An electron and a repulsive charge in a half disc with a harmonic potential: hypervirial bounds

In effective atomic units, H = −½∇² + 1/r + 0.005r² acts in the 2D continuum region r < 4, 0 < φ < π, with ψ = 0 at r = 4 and ψ = 0 on the flat part of the boundary. Use moments of the density to locate E, the lowest level with the angular factor sin φ, and its force on the wall at r = R = 4, meaning −∂E/∂R at fixed potential. Levels are counted within that sector.

Bounds, including intermediate ones, are rounded outwards (lower ones down, upper ones up), and the e at which the search starts is rounded down. Gaps come from the printed numbers.

With r = 4x and e = 32E, u = √r × (radial function) obeys −u″ + Qu = eu, where Q = (3/4)/x² + 8/x + (64/25)x². Let ∫u² dx = 1 and w = u′(1)². For g(0) = 0, the commutator with g∂ + ∂g gives ⟨Dg⟩ = g(1)w, where Dg = ½g‴ + 2(e − Q)g′ − Q′g. So
  g = x: w = 2e − 8⟨1/x⟩ − (256/25)⟨x²⟩
  g = x²: w = 4e⟨x⟩ − (3/2)⟨1/x⟩ − 24 − (384/25)⟨x³⟩
  g = x³: w = 6e⟨x²⟩ − 40⟨x⟩ − (512/25)⟨x⁴⟩
  g = x⁴: w = 8e⟨x³⟩ + (15/2)⟨x⟩ − 56⟨x²⟩ − (128/5)⟨x⁵⟩
  g = x⁵: w = 10e⟨x⁴⟩ + 24⟨x²⟩ − 72⟨x³⟩ − (768/25)⟨x⁶⟩
  g = x⁶: w = 12e⟨x⁵⟩ + (105/2)⟨x³⟩ − 88⟨x⁴⟩ − (896/25)⟨x⁷⟩
  g = x⁷: w = 14e⟨x⁶⟩ + 96⟨x⁴⟩ − 104⟨x⁵⟩ − (1024/25)⟨x⁸⟩
  g = x⁸: w = 16e⟨x⁷⟩ + (315/2)⟨x⁵⟩ − 120⟨x⁶⟩ − (1152/25)⟨x⁹⟩
If Dg > 0 inside and g(1) ≤ 0, the two sides have opposite signs, so no level has that e. Dg is linear in e, so checking two energies excludes all between. The windows below are placed knowing the levels, from local-energy bounds.

Since 1/r + 0.005r² ≥ 0.33, and the lowest level without it is at least 0.4588, E ≥ 0.7888. The search therefore starts at e = 25.

g = x − 6x² + 22x³ − 42x⁴ + 36x⁵ − 11x⁶ has g(1) = 0 and
  x·Dg = e(2x − 24x² + 132x³ − 336x⁴ + 360x⁵ − 132x⁶) + 1 + 144x − 1195x² + (80144/25)x³ − (153867/50)x⁴ + (12936/25)x⁵ + (5376/5)x⁶ − (27648/25)x⁷ + (9856/25)x⁸.
At e = 25 that is 1 + 194x − 1795x² + (162644/25)x³ − (573867/50)x⁴ + (237936/25)x⁵ − (11124/5)x⁶ − (27648/25)x⁷ + (9856/25)x⁸, which stays above 0.68 on 0 < x < 1, coming closest near x = 0.46.
At e = 26 that is 1 + 196x − 1819x² + (165944/25)x³ − (590667/50)x⁴ + (246936/25)x⁵ − (11784/5)x⁶ − (27648/25)x⁷ + (9856/25)x⁸, which stays above 0.23 on 0 < x < 1, coming closest near x = 0.57.
This excludes 25 ≤ e ≤ 26.

g = 3x − 24x² + 108x³ − 262x⁴ + 322x⁵ − 190x⁶ + 43x⁷ has g(1) = 0 and
  x·Dg = e(6x − 96x² + 648x³ − 2096x⁴ + 3220x⁵ − 2280x⁶ + 602x⁷) + 12 + 576x − 6285x² + (559232/25)x³ − (819759/25)x⁴ + (465904/25)x⁵ + (11176/5)x⁶ − (247296/25)x⁷ + (34048/5)x⁸ − (44032/25)x⁹.
At e = 26 that is 12 + 732x − 8781x² + (980432/25)x³ − (2182159/25)x⁴ + (2558904/25)x⁵ − (285224/5)x⁶ + (144004/25)x⁷ + (34048/5)x⁸ − (44032/25)x⁹, which stays above 1.7 on 0 < x < 1, coming closest near x = 0.32.
At e = 28 that is 12 + 744x − 8973x² + (1012832/25)x³ − (2286959/25)x⁴ + (2719904/25)x⁵ − (308024/5)x⁶ + (174104/25)x⁷ + (34048/5)x⁸ − (44032/25)x⁹, which stays above 0.26 on 0 < x < 1, coming closest near x = 0.65.
This excludes 26 ≤ e ≤ 28.

g = x − 15x² + 152x³ − 1153x⁴ + 3617x⁵ − 5197x⁶ + 3479x⁷ − 884x⁸ has g(1) = 0 and
  x·Dg = e(2x − 60x² + 912x³ − 9224x⁴ + 36170x⁵ − 62364x⁶ + 48706x⁷ − 14144x⁸) + 29/2 + 360x − (29455/2)x² + (3784144/25)x³ − (5330361/10)x⁴ + (19705176/25)x⁵ − (2357646/5)x⁶ − (125856/25)x⁷ + (4656512/25)x⁸ − (3562496/25)x⁹ + (1018368/25)x¹⁰.
At e = 37 that is 29/2 + 434x − (33895/2)x² + (4627744/25)x³ − (8743241/10)x⁴ + (53162426/25)x⁵ − (13894986/5)x⁶ + (44927194/25)x⁷ − (8426688/25)x⁸ − (3562496/25)x⁹ + (1018368/25)x¹⁰, which stays above 0.11 on 0 < x < 1, coming closest near x = 0.65.
At e = 51 that is 29/2 + 462x − (35575/2)x² + (4946944/25)x³ − (10034601/10)x⁴ + (65821926/25)x⁵ − (18260466/5)x⁶ + (61974294/25)x⁷ − (13377088/25)x⁸ − (3562496/25)x⁹ + (1018368/25)x¹⁰, which stays above 2.2 on 0 < x < 1, coming closest near x = 0.35.
This excludes 37 ≤ e ≤ 51.

Local-energy bounds show that the lowest level is the only one between e = 28 and 37, with the next Δ ≈ 39.2 higher. For each degree of g, linear programs extend chains of excluded windows inwards from those two values until the steps become small, each aimed part of the way to the known level and checked exactly. On what is left, any g with g(1) = 1 puts w between the extremes of Dg.
degree | new windows | e ≥ | e ≤ | gap/Δ | w ≥ | w ≤ | seconds
4 | 0 | 28.0 | 37.0 | 0.23 | 15 | 55 | 0.06
6 | 0 | 28.0 | 37.0 | 0.23 | 35 | 55 | 0.09
8 | 11 | 30.3 | 31.7 | 0.036 | 41.6 | 44.7 | 0.3
10 | 11 | 31.011 | 31.084 | 0.0019 | 43.33 | 43.58 | 0.4
12 | 13 | 31.032 | 31.055 | 5.9e-4 | 43.447 | 43.536 | 0.5
14 | 14 | 31.0446 | 31.0509 | 1.6e-4 | 43.493 | 43.528 | 0.7
16 | 9 | 31.0474 | 31.0508 | 8.7e-5 | 43.510 | 43.527 | 0.7
The best of these give 0.97023 ≤ E ≤ 0.97034, and the force w/(2R³) = w/128 lies between 0.33992 and 0.34006.

The eigenfunction has e ≈ 31.05, ⟨1/x⟩ ≈ 1.833, ⟨x⟩ ≈ 0.5976 and ⟨x²⟩ ≈ 0.3817 (uncertified), so the first relation reads w ≈ 62.10 − 14.66 − 3.91 ≈ 43.5.